The C6–C7 π bond order in trans-stilbene from energy bounds alone

trans-Stilbene, C₁₄H₁₂, has the SMILES C(=C/c1ccccc1)\c1ccccc1, whose order numbers its heavy atoms. It is held planar, with these (y, z) in Å and their images under (y, z) → (−y, −z): C1 (−0.45, −0.50), C3 (0.19, 1.94), C4 (1.28, 2.83), C5 (1.09, 4.21), C6 (−0.20, 4.74), C7 (−1.30, 3.87), C8 (−1.11, 2.50). Hydrogens lie on the outer bisectors, with C–H = 1.09 Å. Ĥ is the Coulomb Hamiltonian of 8 of its 14 valence π electrons (88 electrons in all are frozen) in 8 orbitals: π₄² π₅² π₆² π₇² of Hartree–Fock (RHF) in 6-31G, and the lowest 4 of the 7 virtual π combinations closest to the STO-3G space. Its rounded integrals define a finite-basis problem, not the continuum one. Energies are in mEh, with totals counted from E(RHF) = −536.949 Eh. The Fock levels are π₄ −348, π₅ −338, π₆ −338, π₇ −272 (16% each on C1 and C2), π₈ 151 (16% each on C1 and C2), π₉ 237, π₁₀ 237 and π₁₁ 245 (17% each on C3 and C9). Percentages are uncertified weights of orbitals on atoms and, below, of vectors in excitations i → a of the RHF determinant (only the largest are listed).

ψ is the lowest of 900 ¹Ag states (in C₂h), and A is the C6–C7 π bond order, ½(u†v + v†u) summed over spin, for their atomic p_x orbitals u and v, averaged over its C₂h images. Operators are projected on these states. Atomic orbitals are the valence STO-3G functions, projected on all valence π orbitals, inactive ones included, and Löwdin-orthogonalized. Enclose ⟨A⟩ in ψ from the concavity of the lowest energy of Ĥ + λA, using a sharp floor under the second level and these trial states, found anew at each λ in fixed orbitals: configuration interaction truncated by excitation rank. Bounds are rounded outwards. Widths are taken from the printed bounds; other table entries, intermediate steps and diagnostics use unrounded values.

As exceptions, the worked example's bounds on ⟨A⟩, its δ, each λ* and ratios quoted in the text come from the printed numbers. The Ritz bound U is rounded up, and Temple's L down.

Shell by shell, RHF gives 0.40775 (frozen electrons) + 2×0.09591 (π₄) − 2×0.01136 (π₅) − 2×0.00254 (π₆) + 2×0.03632 (π₇) ≈ 0.6444. A's spectrum lies between A₋ = −0.17 and A₊ = 1. With ψ as a trial state, the lowest ¹Ag level of Ĥ + λ(A − 0.64) obeys E₀(λ) ≤ E₀(0) + λ(⟨A⟩ − 0.64). So ⟨A⟩ is enclosed by a Ritz bound U ≥ E₀(0) and Temple's L = E − σ²/(β − E) ≤ E₀(±λ), where E and σ are a trial state's mean energy and spread. β is the second level (at λ = 0, 45% π₅ → π₈) rounded down, and is proved by an untimed Cholesky factorization after lifting the lowest state. λ is in mEh.

CISDT (289 functions) has U = −56.4. At λ = 200, L = −62.35 − 69.280²/(235 + 62.35) ≈ −78.5, so ⟨A⟩ ≥ 0.64 + (−78.5 + 56.4)/200 ≈ 0.52. At λ = −500, L = −82.70 − 66.079²/(243 + 82.70) ≈ −96.2, so ⟨A⟩ ≤ 0.64 + (−56.4 + 96.2)/500 ≈ 0.72.
λ | E | σ | β | L | ⟨A⟩
−2000 | −363.3 | 128 | −75 | −420.6 | ≤ 0.83
−1000 | −152.0 | 75.2 | 170 | −169.7 | ≤ 0.76
−500 | −82.7 | 66.1 | 243 | −96.2 | ≤ 0.72
−200 | −60.6 | 65.6 | 257 | −74.2 | ≤ 0.73
−100 | −57.4 | 66.1 | 257 | −71.3 | ≤ 0.79
0 | −56.5 | 66.8 | 253 | −70.9 | –
50 | −57.0 | 67.3 | 250 | −71.8 | ≥ 0.33
100 | −58.1 | 67.9 | 247 | −73.2 | ≥ 0.47
200 | −62.4 | 69.3 | 235 | −78.5 | ≥ 0.52
500 | −92.3 | 76.6 | 156 | −115.9 | ≥ 0.52
1000 | −201.1 | 107 | −57 | −280.9 | ≥ 0.41

Summed over excited states, the uncertified curvature −E₀″(0) is χ = 2×0.177²/314 (45% π₅ → π₈) + 2×0.0780²/438 (30% π₆ → π₁₁) + … ≈ 0.000255. If the uncertainty δ = U − L(0) = 14.5 and χ stayed constant, ±λ would give a width of 2δ/λ + χλ, which is least, 0.17, at λ* = √(29.0/0.000255) ≈ 340. Of the actual 0.20, rounding aside, about 44% comes from curvature, 43% from the errors of L and the rest from the error of U. Upper bounds E cannot replace L: doing so at λ = ±5 would claim [0.63599, 0.63724], and miss the true 0.63507.

For each trial space, trying round λ in a range set by λ*, the excitation gap and A's spread, and with the width in units of 0.00933, the distance from RHF's 0.64440 to the uncertified true 0.63507:
trial | dimension | ms each | δ | λ* | best λ tried | lower | upper | width
RHF | 1 | <0.1 | 170 | 1200 | ±500 | −0.1 | A₊ | 120
CISD | 81 | 0.5 | 15 | 340 | 200, −500 | 0.52 | 0.74 | 24
CISDT | 289 | 4 | 14 | 340 | 200, −500 | 0.52 | 0.72 | 21
CISDTQ | 611 | 20 | 0.50 | 63 | ±50 | 0.618 | 0.652 | 3.6
CISDTQ5 | 819 | 54 | 0.48 | 61 | ±50 | 0.618 | 0.651 | 3.5
CISDTQ56 | 891 | 66 | 0.0047 | 6.1 | ±5 | 0.6334 | 0.6367 | 0.35

From CISDT to CISDTQ56, δ shrinks 3000-fold and the width 61-fold. The RHF value, 0.644402, is first excluded by CISDTQ56, and that proves that correlation in this space lowers ⟨A⟩ by 0.0077 to 0.0111. Of the uncertified shift, −0.00933, changes of occupation (chiefly π₅ −0.046, π₆ −0.046, π₇ −0.047, π₈ +0.048 and π₉ +0.046) supply −0.00875. The other −0.00058 is off-diagonal, A_pq times the density matrix, with its largest terms from π₄–π₈ (2×0.0195×(−0.00813) ≈ −0.00032), π₇–π₁₁ (2×0.0160×(−0.00775) ≈ −0.00025) and π₄–π₉ (2×0.0727×0.000759 ≈ 0.00011).